Proving Temple's hypothesis for ¹Σ⁺, ³Σ⁺ and ³Π in FH⁸⁺ at R = 1.25 bohr

Two electrons move in the continuum around fixed nuclei: F and H are a distance R apart, where R = 1.25. In atomic units Ĥ = h₁ + h₂ + 1/r₁₂, with h = −∇²/2 − 9/r_F − 1/r_H. Energies omit the nuclear repulsion, 9/1.25 = 7.2. The point group is C∞v, of whose rotations about the z axis only multiples of 45° are used to sort the states. In each of the sectors ¹Σ⁺ (totally symmetric), ³Σ⁺ and ³Π (transforming like x), the levels are E₀ ≤ E₁ ≤ …, with each multiplet counted once. How much repulsion must a bound on E₁ keep for Temple's inequality to bound E₀?

Bounds are rounded outwards (lower ones and ρ down, upper ones up). Gaps and widths come from the printed numbers, and the gaps are rounded up.

For a normalized ψ of K symmetrized correlated Gaussians, λ = ⟨Ĥ⟩ is an upper bound and r = (Ĥ − λ)ψ is the residual. If λ < ρ ≤ E₁, then (Ĥ − E₀)(Ĥ − ρ) ≥ 0, which gives Temple's E₀ ≥ λ − ‖r‖²/(ρ − λ). Even with half its kinetic energy, h is certified to stay above −84. So with T the electrons' kinetic energy and any s > 0, Ĥ + c ≥ (T + s)/2 for c = 168 + s/2. Dividing the product by Ĥ + c discounts the residual's short wavelengths, and gives the weighted bound E₀ ≥ λ − μ(ρ + c)/(ρ − λ) for a certified μ ≥ 2⟨r|(T + s)⁻¹|r⟩. Both norms are rounded up far enough to cover the rounding of λ.

The states of h below −2.6 are counted by the eigenvalues above 1 of its Birman–Schwinger kernel. Expanding that in 1300 Sturmians, with a bound on the rest, shows that eigenvalue number 31 is at most 0.907, so there are only 30: 10×σ + 6×π + 3×δ + φ. Gaussian orbitals |i⟩ approximate those, and 5×σ + 3×π + δ more, marked °, allow for correlation. Bounds on their residuals prove h ≥ Σ eᵢ|i⟩⟨i| − 2.6(1 − P), where P projects on all 43. These are the main ones used below, with their radius about the centre of charge, their mean inverse distance from each kind of centre (which shows where they sit) and their e:

orbital | √⟨r²⟩ | ⟨1/r_F⟩ | ⟨1/r_H⟩ | e
1σ | 0.229 | 9.00 | 0.80 | −41.308
2σ | 0.612 | 2.21 | 1.10 | −11.198
1π | 0.616 | 2.26 | 0.77 | −10.891
3σ | 0.739 | 2.27 | 0.62 | −10.749
4σ | 1.2 | 1.07 | 1.79 | −6.068
2π | 1.2 | 1.03 | 0.90 | −5.363
5σ | 1.4 | 1.02 | 0.68 | −5.165
3π | 1.4 | 1.02 | 0.53 | −5.024
6σ | 1.6 | 1.02 | 0.44 | −4.941
4π | 1.9 | 0.64 | 0.71 | −3.195
5π | 2.3 | 0.59 | 0.53 | −3.043
10σ | 2.7 | 0.58 | 0.32 | −2.845
11σ° | 1.3 | 1.91 | 0.95 | −0.743
7π° | 1.4 | 1.84 | 0.67 | −0.506
12σ° | 1.3 | 2.29 | 0.62 | −0.053
8π° | 0.78 | 2.77 | 0.80 | 1.632

Without repulsion a configuration has its bare energy, the sum of its e. A state with an electron outside P is only known to lie above −41.308 − 2.6 = −43.908, a ceiling on every bound from these orbitals. Bazley's projection restores part of the repulsion: by Cauchy–Schwarz, 1/r₁₂ is at least the operator that is (Q r₁₂ Q)⁻¹ on a set Q of configurations and 0 elsewhere, so that replacement lowers every level. A bound is set either by an eigenvalue of the matrix inside Q or by something left outside. Q starts from the lowest two configurations. Each later step adds the lowest one outside if that holds the bound down, and otherwise the one that gains most at that step. The first few give a certificate: with their bare energies D on a diagonal and a rounded matrix M ≥ Q r₁₂ Q, completing squares in D + M⁻¹ − x leaves as many negative ones as there are eigenvalues below x. That is done with the exact M⁻¹ and shown rounded, without terms under 0.0005, and rounding M and x can leave it a little below the table's row for the same configurations. The conclusions use each table's last row, and not these short certificates. Each table also shows how far below λ the two bounds on E₀ fall with that ρ, rounded up.

¹Σ⁺ has 15·16/2 (σ⊗σ) + 9·10/2 (π⊗π) + 4·5/2 (δ⊗δ) + 1·2/2 (φ⊗φ) = 176 configurations. With K = 64 (4.4 s), λ = −77.1320531, ‖r‖² = 41.2, s = 50, c = 193 and μ = 8.51×10⁻⁶.

added to Q | its bare energy | ρ set by | ρ | ρ − λ | Temple gap | weighted gap
nothing |  | 1σ 2σ | −52.506 | 24.6260531 | 1.68 | 0.0000486
(1σ)² | −41.308 − 41.308 = −82.616 | 1σ 2σ | −52.506 | 24.6260531 | 1.68 | 0.0000486
1σ 2σ | −41.308 − 11.198 = −52.506 | 1σ 3σ | −52.057 | 25.0750531 | 1.65 | 0.0000479
1σ 3σ | −41.308 − 10.749 = −52.057 | Q's matrix | −50.910 | 26.2220531 | 1.58 | 0.0000462
1σ 4σ | −41.308 − 6.068 = −47.376 | Q's matrix | −50.863 | 26.2690531 | 1.57 | 0.0000461
1σ 5σ | −41.308 − 5.165 = −46.473 | Q's matrix | −50.833 | 26.2990531 | 1.57 | 0.0000461
1σ 11σ° | −41.308 − 0.743 = −42.051 | Q's matrix | −50.798 | 26.3340531 | 1.57 | 0.0000460
all 176 |  | Q's matrix | −50.530 | 26.6020531 | 1.55 | 0.0000456

Dropping the repulsion already gives ρ > λ. For the first three, with x = −50.914:

rows of M | rows of M⁻¹, to four decimals | diagonal of D + M⁻¹ − x
0.244  −0.045  0.054 | 4.2227  0.2717  −0.3352 | −27.4793
−0.045  0.629  −0.057 | 0.2717  1.6204  0.1225 | 0.0284
0.054  −0.057  0.634 | −0.3352  0.1225  1.6169 | 0.4739

The quadratic form is about −27.479(v₁ − 0.010v₂ + 0.012v₃)² + 0.478(v₃ + 0.249v₂)² + 0.0013v₂². Outside Q nothing is below 1σ 4σ at −47.376, so E₁ ≥ −50.914, against the table's −50.910.

³Σ⁺ has 15·14/2 (σ⊗σ) + 9·8/2 (π⊗π) + 4·3/2 (δ⊗δ) = 147 configurations. With K = 128 (11 s), λ = −50.7476, ‖r‖² = 36.2, s = 50, c = 193 and μ = 5.92×10⁻⁵.

added to Q | its bare energy | ρ set by | ρ | ρ − λ | Temple gap | weighted gap
nothing |  | 1σ 3σ | −52.06 | −1.3124 | no bound | no bound
1σ 2σ | −41.308 − 11.198 = −52.506 | Q's matrix | −50.97 | −0.2224 | no bound | no bound
1σ 3σ | −41.308 − 10.749 = −52.057 | Q's matrix | −50.49 | 0.2576 | 141 | 0.0328
1σ 6σ | −41.308 − 4.941 = −46.249 | Q's matrix | −50.44 | 0.3076 | 118 | 0.0275
1σ 12σ° | −41.308 − 0.053 = −41.361 | Q's matrix | −50.41 | 0.3376 | 108 | 0.0251
1σ 10σ | −41.308 − 2.845 = −44.153 | Q's matrix | −50.37 | 0.3776 | 95.9 | 0.0224
1σ 11σ° | −41.308 − 0.743 = −42.051 | Q's matrix | −50.36 | 0.3876 | 93.4 | 0.0218
all 147 |  | Q's matrix | −50.25 | 0.4976 | 72.8 | 0.0170

In this order it takes two configurations to lift ρ above λ. For the first three, with x = −50.44:

rows of M | rows of M⁻¹, to four decimals | diagonal of D + M⁻¹ − x
0.650  −0.047  −0.007 | 1.5472  0.1180  0.0229 | −0.5188
−0.047  0.652  −0.183 | 0.1180  1.6005  0.2076 | −0.0165
−0.007  −0.183  1.415 | 0.0229  0.2076  0.7337 | 4.9247

The quadratic form is about 4.925(v₃ + 0.005v₁ + 0.042v₂)² − 0.519(v₁ − 0.225v₂)² + 0.0011v₂². Outside Q nothing is below 1σ 4σ at −47.376, so E₁ ≥ −50.44.

³Π has 15·9 (σ⊗π) + 9·4 (π⊗δ) + 4·1 (δ⊗φ) = 175 configurations. With K = 128 (15 s), λ = −50.22794, ‖r‖² = 36.1, s = 50, c = 193 and μ = 4.30×10⁻⁵. This ψ also reaches ³Φ, which Bazley's bound puts above −43.908.

added to Q | its bare energy | ρ set by | ρ | ρ − λ | Temple gap | weighted gap
nothing |  | 1σ 2π | −46.68 | 3.54794 | 10.2 | 0.00178
1σ 1π | −41.308 − 10.891 = −52.199 | 1σ 2π | −46.68 | 3.54794 | 10.2 | 0.00178
1σ 2π | −41.308 − 5.363 = −46.671 | 1σ 3π | −46.34 | 3.88794 | 9.29 | 0.00163
1σ 3π | −41.308 − 5.024 = −46.332 | Q's matrix | −45.83 | 4.39794 | 8.21 | 0.00144
1σ 5π | −41.308 − 3.043 = −44.351 | Q's matrix | −45.80 | 4.42794 | 8.16 | 0.00143
1σ 7π° | −41.308 − 0.506 = −41.814 | Q's matrix | −45.78 | 4.44794 | 8.12 | 0.00143
1σ 8π° | −41.308 + 1.632 = −39.676 | Q's matrix | −45.76 | 4.46794 | 8.08 | 0.00142
all 175 |  | Q's matrix | −45.73 | 4.49794 | 8.03 | 0.00141

Dropping the repulsion already gives ρ > λ. For the first three, with x = −45.828:

rows of M | rows of M⁻¹, to four decimals | diagonal of D + M⁻¹ − x
0.597  −0.100  −0.155 | 1.7479  0.1297  0.1970 | −4.6231
−0.100  1.203  0.095 | 0.1297  0.8457  −0.0459 | 0.0027
−0.155  0.095  1.313 | 0.1970  −0.0459  0.7882 | 0.2842

The quadratic form is about −4.623(v₁ − 0.028v₂ − 0.043v₃)² + 0.293(v₃ − 0.138v₂)² + 0.0007v₂². Outside Q nothing is below 1σ 4π at −44.503, so E₁ ≥ −45.828.

Below, E₀ is enclosed by λ and the smallest gap. Separate Ritz calculations bound E₁ from above. The width of E₀'s enclosure is given relative to the ionization energy (the ion's ground energy, from a separate trial function, less this level's upper bound: −41.300 + 77.132 = 35.832 for ¹Σ⁺, −41.300 + 50.747 = 9.447 for ³Σ⁺, −41.300 + 50.227 = 8.927 for ³Π).

sector | leading configurations of E₀ → E₁ (uncertified) | E₀ | width | E₁ | E₁ − E₀
¹Σ⁺ | (1σ)² (over 99%) → 1σ 2σ (94%) | [−77.1320987, −77.1320531] | 0.00013% | [−50.53, −50.464] | [26.602, 26.669]
³Σ⁺ | 1σ 2σ (90%) → 1σ 3σ (90%) | [−50.7646, −50.7476] | 0.18% | [−50.25, −50.215] | [0.497, 0.550]
³Π | 1σ 1π (99%) → 1σ 2π (97%) | [−50.22935, −50.22794] | 0.016% | [−45.73, −45.687] | [4.497, 4.543]

The second Ritz value of ψ's Gaussians, −49.578 in ¹Σ⁺, −50.204 in ³Σ⁺ and −45.496 in ³Π, is above E₁ and would be a false ρ. The lowest triplet is ³Σ⁺, as the same methods give ³Π ≥ −50.22935, ³Δ ≥ −45.497 and at least −43.908 in every other sector.